14 electrons with spin and two valleys in a two-dimensional parabolic dot

N = 14 electrons with spin and two valleys have H = Σ½(pᵢ² + rᵢ²) + ΣV(rᵢⱼ) on ℝ², in oscillator units, with V = 1/r for each of 91 pair distances r. E is the ground-state energy.

Bounds are rounded outwards (lower ones down, upper ones up), and the constants in the tangent bound in the safe direction. Gaps come from the printed numbers.

Filling shells gives 4 × 1 + 8 × 2 + 2 × 3 = 26 for V = 0, of which 25 is internal. Keeping fractions x of the internal kinetic energy and y of the trap leaves 25√(xy).

Tangent: convexity in r² gives 1/r ≥ 3/(2 × 2.7) − r²/(2 × 2.7³). Over 91 pairs that uses 14 × 1/2.7³ ≤ 0.71128 of the trap, so E ≥ 1 + 25√0.28872 + 136.5/2.7, at least 64.98.

Pairs: give them 0.8 of the kinetic energy and 0.95 of the trap, as 1.6p²/14 + 0.95r²/28 + 1/r each. Its levels are certified to be at least 0.7184 if even and 0.7388 if odd, and the Young diagram [4³,2] allows the most even pairs, (91 + 1)/2 = 46. So E ≥ 1 + 25√(0.2 × 0.05) + 46 × 0.7184 + 45 × 0.7388 ≥ 69.79. Giving them everything, as Hall and Post do, yields 69.93, which is better.

Onsager: centre a countercharge 14 on the centre of mass, ρ = 0, with surface density ∝ √(3.55² − ρ²). In the plane its potential is at least 10.5π(1 − ρ²/25.205)/3.55, and its self-energy is 58.8π/3.55. Spreading each electron on a sphere of radius 3.55/√42 costs at most √42/3.55. As field energy is positive, ΣV + 0.73732 × ½Σρᵢ² ≥ 1 × (78.053 − 25.558) up to rounding, so E ≥ 1 + 25√0.26268 + 52.495, at least 66.30.

From above, average the C(12, 2) determinants of least quanta at internal frequency Ω. By relative quanta q, with 1/r in units of √(πΩ/2):
q | pairs | ⟨1/r⟩ | product
0 | 2787/88 | 1 | 31.670
1 | 885/22 | 1/2 | 20.114
2 | 603/44 | 1/2 | 6.852
3 | 115/22 | 3/8 | 1.960
4 | 15/88 | 3/8 | 0.064
The sum is 60.660, so the energy is 1 + 12.5(Ω + 1/Ω) + 76.026√Ω, and Ω = 0.42 gives E ≤ 85.29.

Relative to the shift 85.29 − 26, the gaps are 34% for the tangent, 26% for pairs and 32% for Onsager, so 69.93 ≤ E ≤ 85.29.

For other N:
N | free | tangent point | tangent bound | radius | Onsager | Ω | upper
7 | 10 | 2.25 | 20.58 | 3.05 | 19.01 | 0.49 | 26.63
13 | 23 | 2.65 | 57.22 | 3.5 | 57.82 | 0.42 | 75.12
15 | 29 | 2.75 | 73.05 | 3.65 | 75.21 | 0.42 | 95.89
28 | 72 | 3.3 | 206.18 | 4.35 | 228.43 | 0.37 | 273.17